Stretching zero-point energy of dichloroacetyl fluoride

Consider the 6 bonds of dichloroacetyl fluoride (SMILES O=C(F)C(Cl)Cl), with the dihedral H–C–C–O near 0°, leaving out all other motion: 1 and 2 are C–Cl (1.789 Å, a = 1.73 Å⁻¹); 3 is C–C (1.520 Å, a = 1.88 Å⁻¹); 4 is C–O (1.184 Å, a = 2.27 Å⁻¹); 5 is C–F (1.333 Å, a = 2.25 Å⁻¹); 6 is C–H (1.094 Å, a = 1.95 Å⁻¹). With Δrᵢ a bond's extension and aᵢ its Morse parameter, let xᵢ = aᵢΔrᵢ ∈ ℝ, pᵢ = −i∂/∂xᵢ and yᵢ = 1 − exp(−xᵢ). Wilson's kinetic matrix and B3LYP/def2-SVP force constants, rounded and without couplings under 0.4%, give symmetric matrices g and f. In cm⁻¹, H = p·gp + y·fy, with

p·gp = 5.65(p₁² + p₂²) + 9.93p₃² + 12.7p₄² + 11.6p₅² + 68.9p₆² − 3.2p₁p₂ − 3.1(p₁p₃ + p₂p₃) − 2.9(p₁p₆ + p₂p₆) − 6.9p₃p₄ − 4.5p₃p₅ − 3.3p₃p₆ − 7.7p₄p₅,
y·fy = 26700(y₁² + y₂²) + 31000y₃² + 75600y₄² + 30700y₅² + 36600y₆² + 8200y₁y₂ + 3400(y₁y₃ + y₂y₃) + 440(y₁y₄ + y₂y₄) + 820(y₁y₅ + y₂y₅) + 850(y₁y₆ + y₂y₆) + 6700y₃y₄ + 4600y₃y₅ + 13000y₄y₅.

Bound its lowest eigenvalue E. All claims are about this model, not about experiment.

Bounds, including any figure marked "at least", are rounded outwards (lower ones down, upper ones up); within lower bounds, ε and d·η/2 are rounded up, and the bonds' energies down. The percentages below come from the printed numbers.

Uncoupled, each bond would be a Morse oscillator with energy √(gᵢᵢfᵢᵢ) − gᵢᵢ/4, in all 2·386.988 + 552.342 + 976.682 + 593.858 + 1570.774 = 4467.632. Since |2gᵢⱼpᵢpⱼ| ≤ ε(gᵢᵢpᵢ² + gⱼⱼpⱼ²) for ε = |gᵢⱼ|/√(gᵢᵢgⱼⱼ), and likewise for f, paying for the cross terms leaves the shares (0.435, 0.435, 0.004, 0.374, 0.472, 0.788) of the gᵢᵢ and (0.752, 0.752, 0.735, 0.785, 0.76, 0.972) of the fᵢᵢ. So E ≥ 2·221.52 + 30.07 + 529.73 + 356.04 + 1376.2 = 2735.08, and with one quantum in bond 3 the next level is at least 2795.17.

Completing a square with any vector field F(x) gives p·gp ≥ div F − F·g⁻¹F. Take F = N(y − η) for a matrix N with diagonal d, so that div F = Σdᵢ(1 − yᵢ), and put η = f⁻¹d/2. What remains is a quadratic form, and

E ≥ tr N − d·η/2 whenever f − Nᵀg⁻¹N ⪰ 0.

For N = diag(245.4, 245.4, 257.8, 686.4, 406.6, 1463.3) that matrix has the pivots 13600, 13500, 20300, 20100, 8000, 0.124, and E ≥ 3304.9 − 18.26. The choice N = √(gf) makes the matrix vanish. Its trace is half the sum of the harmonic frequencies 617.0, 809.6, 935.9, 1225.9, 1961.0, 3176.7, which before their rounding is at least 4363.01. It has d = (370.80, 370.80, 517.52, 953.79, 562.93, 1587.17) and η = (0.00522, 0.00522, 0.00665, 0.00535, 0.00740, 0.0216), whose unrounded values give d·η/2 ≤ 25.40.

From above, take the product of exp(−bᵢ(1 − mᵢ)xᵢ + bᵢyᵢ), with b = (68.74, 68.74, 55.87, 77.15, 51.44, 23.05) and means ⟨y⟩ = m = (0.00547, 0.00547, 0.00718, 0.00545, 0.00788, 0.0216). Its energy is 2221.81 (kinetic) + 2221.85 (variances) + 26.31 (m·fm). Ritz's method multiplies it by polynomials in y. Each distance below is to the best opposite bound, 4337.61 or 4338.08, relative to the anharmonic correction 25.40.

method | bound | distance | time
N diagonal | ≥ 3286.64 | 4140% | 40 ms
N on bonds that meet (24 entries) | ≥ 4321.2 | 66% | 30 ms
N full (36 entries) | ≥ 4337.61 | 1.9% | 20 ms
degree 0 (1 function) | ≤ 4470.0 | 521% | 40 ms
degree 2 (28 functions) | ≤ 4352.7 | 59% | 50 ms
degree 4 (210 functions) | ≤ 4339.9 | 9.0% | 70 ms
degree 6 (924 functions) | ≤ 4338.29 | 2.7% | 80 ms
degree 8 (3003 functions) | ≤ 4338.08 | 1.9% | 200 ms

Temple's inequality cannot start, since 2795.17 is 1540 below the trial energy. So 4337.61 ≤ E ≤ 4338.08 for dichloroacetyl fluoride, and the uncoupled value is too high by at least 120.

Forcing some entries of N to zero, and maximizing its trace again, shows what the 5 kinds of pair with the largest |NᵢⱼNⱼᵢ| are worth; the loss is the fall in the lower bound. Couplings are relative to the geometric mean of the diagonal, and the correlation of the y's is the Ritz state's.

pairs | bonds | in g | in f | correlation | loss
(3,4) | C–C, C–O | −0.307 | 0.069 | −0.185 | 190
(4,5) | C–O, C–F | −0.317 | 0.135 | −0.224 | 160
(3,5) | C–C, C–F | −0.210 | 0.075 | −0.160 | 110
(1,3) (2,3) | C–Cl, C–C | −0.207 | 0.059 | −0.138 | 120
(1,2) | C–Cl, C–Cl | −0.283 | 0.154 | −0.229 | 63

For other masses, recalculate the full N, and the Ritz value at degree 8 with b and m adapted to the new g. A deuteron on bond 6 makes g₆₆ = 37.12 and 3919.70 ≤ E ≤ 3920.18.

Gaps and ratios use the printed bounds unless stated. Intermediate decimals and uncertified values are each rounded from full precision. The final lower bound is that of the full N, kept to eight decimals.